Linear He₃⁵⁺ along a magnetic field of 1.2e9 T

Nuclei of charges 2, 2 and 2 are fixed on the z axis at −0.6, 0 and 0.6, at distances r₁, r₂ and r₃ from the electron. In atomic units the nonrelativistic electron has H = ½(p + A)² − 2500 − 2/r₁ − 2/r₂ − 2/r₃, with A = 2500(−y, x, 0), so B = 5000, and the lowest Landau level is at 0. In the 3D continuum, enclose E, the lowest level with L_z = −3.

Bounds, including those on constants and percentages, are rounded outwards (lower ones down, upper ones up), as are the least and greatest depths. Gaps and percentages come from the printed numbers.

A share 0.015 of p²/2 holds the united charge's level n = 4 at −1.125/0.015, and lowers the Landau level by 10000(1 − √0.985) ≈ 75.3, so E ≥ −151.

The Landau level n costs 5000n. Let Vₙ(z) be the attraction's element between levels 0 and n. A unit charge at the origin has V₀ = 50·[(15 − 18ζ² + 12ζ⁴ − 8ζ⁶)g + 30ζ − 16ζ³ + 8ζ⁵]/48, with ζ = 50·|z| and g = √π exp(ζ²) erfc ζ. That peaks at (5/16)√(2500π) ≤ 27.7, where (Vₙ/V₀)² = 1/16, 9/640 and 5/1024 for n = 1, 2, 3, and falls as 1/|z| − 0.0008/|z|³. On n ≥ 1, a computed matrix norm gives 1/r ≤ 0.43n√B, so the attraction uses at most 6·0.43/√5000 ≤ 0.037 of those levels' cost. Completing the square on them puts E between the lowest levels of the 1D wells V₀ (of all the nuclei) and
  W = V₀ + Y/0.963,  Y = Σ Vₙχₙ over all n ≥ 1.
Freezing z gives χₙ = Vₙ/(5000n), and Schur's test allows the smoothed χₙ = (5000n + ½p_z²)⁻¹Vₙ. The table's Y is summed from unrounded Vₙ.
z | axial attraction | V₀ | V₁ | V₂ | frozen Y | smoothed Y
0 | ∞ | 62.0 | 13.9 | 6.6 | 0.044 | 0.038
0.3 | 15.6 | 15.4 | 0.0584 | 5.9e-4 | 6.8e-7 | 6.9e-7
0.6 | ∞ | 60.4 | 13.9 | 6.6 | 0.044 | 0.038
0.61 | 205 | 57.8 | 12.1 | 5.3 | 0.033 | 0.030
0.62 | 105 | 52.3 | 8.85 | 3.2 | 0.017 | 0.017
0.64 | 54.7 | 40.9 | 4.12 | 0.96 | 0.0035 | 0.0039
0.68 | 29.5 | 26.9 | 1.06 | 0.11 | 2.3e-4 | 2.6e-4
0.8 | 13.9 | 13.7 | 0.0949 | 0.0021 | 1.8e-6 | 1.9e-6
1.4 | 4.93 | 4.92 | 0.00195 | 2.5e-6 | 7.6e-10 | 7.6e-10

The nodes of u″ = −q²u, q² = 2(depth + ε), count the levels below ε. Take ε = −33.4 with the frozen W's greatest depth in each step, and ε = −22.6 with V₀'s least. Start from u′(0) = 0, by symmetry, and carry q and u′/u unrounded.
z | greatest | q | final u′/u | least | q | final u′/u
0 to 0.02 | 62.1 | 7.58 | −1.16 | 54 | 7.92 | −1.27
0.02 to 0.04 | 54.2 | 6.45 | −2.04 | 42.7 | 6.34 | −2.13
0.04 to 0.07 | 42.9 | 4.36 | −2.79 | 31.6 | 4.24 | −2.86
0.07 to 0.11 | 31.8 | 1.79i | −2.99 | 23.9 | 1.61 | −3.34
0.11 to 0.2 | 24.1 | 4.31i | −1.88 | 17.2 | 3.29i | −3.39
0.2 to 0.4 | 17.4 | 5.66i | 3.71 | 15.4 | 3.79i | −2.23
0.4 to 0.53 | 30.6 | 2.37i | 3.01 | 16.7 | 3.44i | −1.09
0.53 to 0.58 | 52.6 | 6.20 | 0.888 | 30.4 | 3.95 | −1.99
0.58 to 0.63 | 60.5 | 7.36 | −1.86 | 46.2 | 6.87 | −4.97
0.63 to 0.69 | 46.4 | 5.10 | −3.93 | 24.7 | 2.05 | −7.45
Beyond 0.69 the depths 24.9 and 0 add a node if u′/u < −4.12 and −6.72. With 0 and 1 nodes in z > 0, −33.4 ≤ E ≤ −22.6.

With fine steps, and χ₁ to χ_N smoothed and used in the trial f(z)(|0⟩ + Σχₙ|n⟩):
N | lower | upper | gap/binding | seconds
0 | −26.9680 | −26.9611 | 0.026% | 0.8
1 | −26.9677 | −26.9655 | 0.0082% | 0.7
3 | −26.9677 | −26.9659 | 0.0067% | 0.8
10 | −26.9676 | −26.9659 | 0.0063% | 0.7
Relative gaps use the electron's binding energy at the best upper bound, 26.9659, or about 734 eV. The adiabatic approximation, which keeps V₀ alone, has its level between −26.9626 and −26.9611. So the fine steps account for a gap of at most 0.0056%, and that approximation misses between 0.012% and 0.025% of the binding. The binding energy is overstated 5.6 times by the shared kinetic energy.

The adiabatic state has ⟨V₀⟩ ≈ 30.8 and √⟨z²⟩ ≈ 0.348 (uncertified), and rms distance from the axis √(8/5000) ≈ 0.0400.

At spacing R the nuclei repel with 10/R:
R | E from | to | total from | to
0.15 | −53.563 | −53.559 | 13.103 | 13.108
0.3 | −38.437 | −38.434 | −5.104 | −5.100
0.45 | −31.017 | −31.015 | −8.795 | −8.792
0.6 | −26.968 | −26.965 | −10.302 | −10.298
0.9 | −23.296 | −23.294 | −12.185 | −12.182
1.2 | −21.931 | −21.928 | −13.598 | −13.594
2.4 | −20.202 | −20.200 | −16.036 | −16.033
These points don't bracket a minimum. A lone He⁺ with L_z = −3 has its lowest level between −18.529 and −18.526, below every total here.